Do the charges −1, −0.95 and 1 bind at masses 1, 2/3 and 0.1?

In the 3D continuum (ħ = 1), three particles with masses 1, 2/3 and 0.1 and charges −1, −0.95 and 1 have
H = p₁²/2 + 3p₂²/4 + 5p₃² + 0.95/r₁₂ − 1/r₁₃ − 0.95/r₂₃.
E is the bottom of the spectrum at zero total momentum.

Final and intermediate bounds are rounded outwards (lower ones down, upper ones up), with their coefficients rounded in the safe direction. Percentages come from the printed numbers.

1. The threshold. The atom 13 has reduced mass 1/11 and energy −1/22 and the atom 23 has reduced mass 2/23 and energy −361/9200, so binding means E < −1/22 ≈ −0.045455.

2. One exponential. Any state's mean energy bounds E from above. Put r₁₂ = x + y, r₁₃ = x + z, r₂₃ = y + z, with volume r₁₂r₁₃r₂₃ dx dy dz. For the weight exp(−αx − βy − γz), let Π = αβγ. In units of 1/Π³, the overlap (the integral of 1) is 2(α + β + γ)(αβ + αγ + βγ) − 4Π, and the integral of 1/r₁₂ is 2α²β² + (α + β + γ)Π. By parts, ψ = e^(−F) has ⟨p²⟩ = ⟨∇²F⟩/2. Between two exponentials with exponents a, b and a′, b′ at a particle, its p² gives (a + b)(a′ + b′) − (ab′ + a′b)(1 − cos θ), with θ the angle there, and the integral of 1 − cos θ₁ is 4α²(β + γ). Take ψ = exp(−r₁₂/2 − 13r₁₃/2).
ψ² has (α, β, γ) = (14, 1, 13), Π = 182 and overlap 2·28·209 − 4·182 = 10976. 1/r₁₂ gives 2·14² + 5096 = 5488, 1/r₁₃ gives 2·182² + 5096 = 71344 and 1/r₂₃ gives 2·13² + 5096 = 5434.
Then p₁² gives (1/2)·5488 + (13/2)·71344 = 466480, p₂² gives (1/2)·5488 = 2744 and p₃² gives (13/2)·71344 = 463736. The kinetic energy is (1/2)·466480 + (3/4)·2744 + 5·463736 = 2553978 and the net attraction is −0.95·5488 + 71344 + 0.95·5434 = 71292.7.
Multiplying the exponents by λ gives ⟨H⟩ ≤ 232.688λ² − 6.49532λ. At λ ≈ 0.01396, E ≤ −6.49532²/(4·232.688) ≤ −0.045328. That is 0.28% above −1/22.

3. Two exponentials. Take ψ = φ + χ, with φ = exp(−4r₁₃ − 9r₂₃) and χ = exp(−r₁₂ − 9r₁₃ − r₂₃).
φ² has (α, β, γ) = (8, 18, 26), Π = 3744 and overlap 2·52·820 − 4·3744 = 70304. 1/r₁₂ gives 2·144² + 194688 = 236160, 1/r₁₃ gives 2·208² + 194688 = 281216 and 1/r₂₃ gives 2·468² + 194688 = 632736.
Then p₁² gives 4·281216 = 1124864, p₂² gives 9·632736 = 5694624 and p₃² gives 4·281216 + 9·632736 = 6819488. The kinetic energy is (1/2)·1124864 + (3/4)·5694624 + 5·6819488 = 38930840 and the net attraction is −0.95·236160 + 281216 + 0.95·632736 = 657963.2.
φχ has (α, β, γ) = (14, 11, 23), Π = 3542 and overlap 2·48·729 − 4·3542 = 55816. 1/r₁₂ gives 2·154² + 170016 = 217448, 1/r₁₃ gives 2·322² + 170016 = 377384 and 1/r₂₃ gives 2·253² + 170016 = 298034. The three 1 − cos θ give 26656, 17908 and 52900.
Then p₁² gives 40·55816 − 4·26656 = 2126016, p₂² gives 18·55816 − 9·17908 = 843516 and p₃² gives 130·55816 − 85·52900 = 2759580. The kinetic energy is (1/2)·2126016 + (3/4)·843516 + 5·2759580 = 15493545 and the net attraction is −0.95·217448 + 377384 + 0.95·298034 = 453940.7.
χ² has (α, β, γ) = (20, 4, 20), Π = 1600 and overlap 2·44·560 − 4·1600 = 42880. 1/r₁₂ gives 2·80² + 70400 = 83200, 1/r₁₃ gives 2·400² + 70400 = 390400 and 1/r₂₃ gives 2·80² + 70400 = 83200.
Then p₁² gives 83200 + 9·390400 = 3596800, p₂² gives 83200 + 83200 = 166400 and p₃² gives 9·390400 + 83200 = 3596800. The kinetic energy is (1/2)·3596800 + (3/4)·166400 + 5·3596800 = 19907200 and the net attraction is −0.95·83200 + 390400 + 0.95·83200 = 390400.
Relative to φ², the other two have the weights 2·(1872/1771)³ ≈ 2.3620650 and (117/50)³ = 12.812904. The sums are about 751562.3 for the norm, 330596600 for the kinetic energy and 6732358 for the attraction.
Multiplying the exponents by λ gives ⟨H⟩ ≤ 439.880λ² − 8.95781λ. At λ ≈ 0.01018, E ≤ −8.95781²/(4·439.880) ≤ −0.045604.

Result: E ≤ −0.045604. The system is bound by at least 0.045604 − 1/22 ≥ 0.000149, or about 0.33% of the atom's binding energy, which step 2's state missed. A large basis gives −0.047671 (uncertified), so the proof finds about 6.7% of the binding.
Step 3's state has ⟨1/r₁₂⟩ ≤ 0.0247, ⟨1/r₁₃⟩ ≈ 0.0836 and ⟨1/r₂₃⟩ ≈ 0.0325. So it stays below −1/22 while the coefficient of 1/r₁₂ is under 0.95 + 0.000149/0.0247 ≥ 0.9560.

Second case. Three particles with masses 1, 2/3 and 0.1 and charges −1, −1.05 and 1 have
H = p₁²/2 + 3p₂²/4 + 5p₃² + 1.05/r₁₂ − 1/r₁₃ − 1.05/r₂₃.

1. The threshold. The atom 13 has reduced mass 1/11 and energy −1/22 and the atom 23 has reduced mass 2/23 and energy −441/9200, so binding means E < −441/9200 ≈ −0.047935. Far away, particle 1 feels 1/(20r), so any binding has to come from short distances.

2. One exponential. Take ψ = exp(−r₁₂/2 − 13r₂₃/2).
ψ² has (α, β, γ) = (1, 14, 13), Π = 182 and overlap 2·28·209 − 4·182 = 10976. 1/r₁₂ gives 2·14² + 5096 = 5488, 1/r₁₃ gives 2·13² + 5096 = 5434 and 1/r₂₃ gives 2·182² + 5096 = 71344.
Then p₁² gives (1/2)·5488 = 2744, p₂² gives (1/2)·5488 + (13/2)·71344 = 466480 and p₃² gives (13/2)·71344 = 463736. The kinetic energy is (1/2)·2744 + (3/4)·466480 + 5·463736 = 2669912 and the net attraction is −1.05·5488 + 5434 + 1.05·71344 = 74582.8.
Multiplying the exponents by λ gives ⟨H⟩ ≤ 243.25λ² − 6.79508λ. At λ ≈ 0.01397, E ≤ −6.79508²/(4·243.25) ≤ −0.047454. That is 1.0% above −441/9200.

3. Two exponentials. Take ψ = φ + 0.9χ, with φ = exp(−9r₁₃ − 3r₂₃) and χ = exp(−r₁₂ − r₁₃ − 9r₂₃).
φ² has (α, β, γ) = (18, 6, 24), Π = 2592 and overlap 2·48·684 − 4·2592 = 55296. 1/r₁₂ gives 2·108² + 124416 = 147744, 1/r₁₃ gives 2·432² + 124416 = 497664 and 1/r₂₃ gives 2·144² + 124416 = 165888.
Then p₁² gives 9·497664 = 4478976, p₂² gives 3·165888 = 497664 and p₃² gives 9·497664 + 3·165888 = 4976640. The kinetic energy is (1/2)·4478976 + (3/4)·497664 + 5·4976640 = 27495936 and the net attraction is −1.05·147744 + 497664 + 1.05·165888 = 516715.2.
φχ has (α, β, γ) = (11, 13, 22), Π = 3146 and overlap 2·46·671 − 4·3146 = 49148. 1/r₁₂ gives 2·143² + 144716 = 185614, 1/r₁₃ gives 2·242² + 144716 = 261844 and 1/r₂₃ gives 2·286² + 144716 = 308308. The three 1 − cos θ give 16940, 22308 and 46464.
Then p₁² gives 18·49148 − 9·16940 = 732204, p₂² gives 30·49148 − 3·22308 = 1407516 and p₃² gives 120·49148 − 84·46464 = 1994784. The kinetic energy is (1/2)·732204 + (3/4)·1407516 + 5·1994784 = 11395659 and the net attraction is −1.05·185614 + 261844 + 1.05·308308 = 390672.7.
χ² has (α, β, γ) = (4, 20, 20), Π = 1600 and overlap 2·44·560 − 4·1600 = 42880. 1/r₁₂ gives 2·80² + 70400 = 83200, 1/r₁₃ gives 2·80² + 70400 = 83200 and 1/r₂₃ gives 2·400² + 70400 = 390400.
Then p₁² gives 83200 + 83200 = 166400, p₂² gives 83200 + 9·390400 = 3596800 and p₃² gives 83200 + 9·390400 = 3596800. The kinetic energy is (1/2)·166400 + (3/4)·3596800 + 5·3596800 = 20764800 and the net attraction is −1.05·83200 + 83200 + 1.05·390400 = 405760.
Relative to φ², the other two have the weights 1.8·(1296/1573)³ ≈ 1.0067030 and 0.81·(81/50)³ ≈ 3.4437377. The sums are about 252440.91 for the norm, 110476500 for the kinetic energy and 2307337.6 for the attraction.
Multiplying the exponents by λ gives ⟨H⟩ ≤ 437.634λ² − 9.14010λ. At λ ≈ 0.01044, E ≤ −9.14010²/(4·437.634) ≤ −0.047723.

Result: E ≤ −441/9200, the threshold itself. The trial states reach only −0.047723, so they fail to prove binding. A large basis reaches −0.050333 (uncertified).